Enclosing the natural occupation numbers of propargyl alcohol

Propargyl alcohol, C₃H₄O, has the SMILES C#CCO, whose order numbers its heavy atoms. The conformer taken has these (x, y, z) in Å: C1 (−0.06, 0.30, −1.86), C2 (−0.10, −0.06, −0.71), C3 (−0.09, −0.48, 0.70), O4 (−0.09, 0.61, 1.61), H on C1 (−0.05, 0.63, −2.88), H on C3 (−1.00, −1.05, 0.92), H on C3 (0.76, −1.15, 0.87), H on O4 (0.64, 1.20, 1.36). Ĥ is the Coulomb Hamiltonian of 22 electrons (8 more are frozen) in 13 orbitals: 5a² 6a² 7a² 8a² 9a² 10a² 11a² 12a² 13a² 14a² 15a² of Hartree–Fock (RHF) in cc-pVDZ, and the lowest 2 of the 9 virtual combinations closest to the STO-3G space. Its rounded integrals define a finite-basis problem, not the continuum one. Energies are in mEh, with totals counted from E(RHF) = −190.726 Eh. The Fock levels are 5a −1369 (69% on O4), 6a −1051 (40% on C2), 7a −945 (28% on C3), 8a −742 (28% on H), 9a −695 (29% on H), 10a −655 (36% on C3), 11a −617, 12a −535 (54% on O4), 13a −474 (75% on O4), 14a −400 (48% on C1), 15a −392 (49% on C1), 16a 313 (46% on C1) and 17a 334. Percentages are uncertified weights of orbitals on atoms (all H together) and, below, of vectors in excitations i → a of the RHF determinant (only the largest are listed).

ψ is the lowest of 2366 ¹A states (in C₁), and n₁ ≥ … ≥ n₁₃ are the eigenvalues of its spin-summed one-electron density matrix. Given sharp floors L under its energy and β under the next level, bound them from the energies E and occupations of trial states φ: the normalized Møller–Plesset wavefunctions through a given order. Bounds are rounded outwards. Widths are taken from the printed bounds; other table entries, intermediate steps and diagnostics use unrounded values.

As an exception, sums of occupations come from their rounded bounds. The margin (±) from Weyl's inequality is rounded up.

The second ¹A level (73% 15a → 16a), rounded down, is β = 302. A verified Cholesky factorization of Ĥ − β plus a rank-one term proves that only ψ lies below it (this step needs the whole matrix, and is not timed below). A converged Temple bound gives L ≈ −58.6762. By Eckart, the angle between φ and ψ has sin²θ ≤ (E − L)/(β − L). Half of any orbital's occupation is a probability, sin²α, and no measurement separates two states by more than their angle, so α moves by at most θ. By min–max this holds for each n_k.

Order 1 lies 3.6478 above L, so θ ≤ arcsin √(3.6478/360.676) ≈ 0.1008. Its n₁₂ = 0.0319 has α = 0.1267, so ψ's lies between 2 sin²(0.1267 − θ) and 2 sin²(0.1267 + θ), in [0.001, 0.102]. Its n₁₁ = 1.9696 has α = 1.4472, so ψ's lies between 2 sin²(1.4472 − θ) and 2 sin²(1.4472 + θ), in [1.901, 1.999]. Weyl's inequality with the trace distance gives only n₁₂ = 0.0319 ± 0.202, which does not even prove it positive. The last column divides by the uncertified true n₁₂ = 0.0502.
φ | dimension | ms to find φ | E − L | θ ≤ | true θ (uncertified) | n₁₁ of φ | of ψ | n₁₂ of φ | of ψ | width/n₁₂
RHF | 1 | <0.1 | 58.7 | 0.416 | 0.22 | 2 | [1.674, 2] | 0 | [0, 0.326] | 6.5
order 1 | 276 | 4 | 3.65 | 0.101 | 0.060 | 1.9696 | [1.901, 1.999] | 0.0319 | [0.001, 0.102] | 2.0
order 2 | 2366 | 8 | 0.687 | 0.0437 | 0.027 | 1.9573 | [1.928, 1.979] | 0.0444 | [0.022, 0.074] | 1.0
order 3 | 2366 | 12 | 0.145 | 0.0201 | 0.013 | 1.9544 | [1.941, 1.966] | 0.0475 | [0.036, 0.061] | 0.50
order 4 | 2366 | 15 | 0.0322 | 0.00945 | 0.0064 | 1.9531 | [1.947, 1.959] | 0.0487 | [0.043, 0.055] | 0.24
order 6 | 2366 | 21 | 0.00180 | 0.00224 | 0.0016 | 1.9520 | [1.9506, 1.9534] | 0.0498 | [0.0484, 0.0513] | 0.058
order 8 | 2366 | 26 | 0.000102 | 0.000532 | 0.00038 | 1.9517 | [1.95140, 1.95206] | 0.0501 | [0.04975, 0.05043] | 0.014

With order 8's θ ≤ 0.000532, the largest occupations are:
occupation | φ's natural orbital | in φ | α | in ψ
n₁ | 28% 8a | 1.99999 | 1.56918 | [1.999990, 1.999998]
n₂ | 68% 5a | 1.99999 | 1.56890 | [1.999988, 1.999997]
n₃ | 53% 13a | 1.99999 | 1.56819 | [1.999980, 1.999992]
n₄ | 55% 7a | 1.99997 | 1.56692 | [1.999961, 1.999978]
n₅ | 29% 6a | 1.99996 | 1.56613 | [1.999945, 1.999966]
n₆ | 24% 12a | 1.99980 | 1.56074 | [1.999775, 1.999819]
n₇ | 64% 11a | 1.99956 | 1.55596 | [1.999527, 1.999591]
n₈ | 56% 6a | 1.99895 | 1.54791 | [1.998903, 1.999001]
n₉ | 54% 8a | 1.99793 | 1.53863 | [1.99786, 1.99800]
n₁₀ | 92% 14a | 1.95561 | 1.42126 | [1.95529, 1.95593]
n₁₁ | 87% 15a | 1.95173 | 1.41481 | [1.95140, 1.95206]

The weak occupations, from n₁₂ on and including those not shown, add up to [0.0958, 0.0972], while 22 less the others gives [0.0956, 0.0974]. Between 0.02 and 1.98, a common rule for choosing active orbitals, lie n₁₀ to n₁₃, and provably no others. Lowering L by 0.1 would widen n₁₂ to [0.040, 0.062], by 1 to [0.022, 0.089] and by 10 to [0, 0.203].

Varying C3–O4 (moving its two sides rigidly), with new orbitals, order 8 gives:
C3–O4 | E − L | β − L | θ ≤ | n₁₁ of φ | of ψ | n₁₂ of φ | of ψ
1.20 Å | 0.000139 | 363 | 0.000620 | 1.9504 (14a) | [1.95003, 1.95082] | 0.0514 (16a) | [0.05100, 0.05179]
1.42 Å | 0.000102 | 361 | 0.000532 | 1.9517 (15a) | [1.95140, 1.95206] | 0.0501 (17a) | [0.04975, 0.05043]
1.90 Å | 0.000164 | 217 | 0.000869 | 1.9312 (12a) | [1.9306, 1.9319] | 0.0799 (16a) | [0.0792, 0.0807]
2.30 Å | 0.00243 | 93 | 0.00511 | 1.7810 (15a) | [1.774, 1.788] | 0.2262 (16a) | [0.219, 0.233]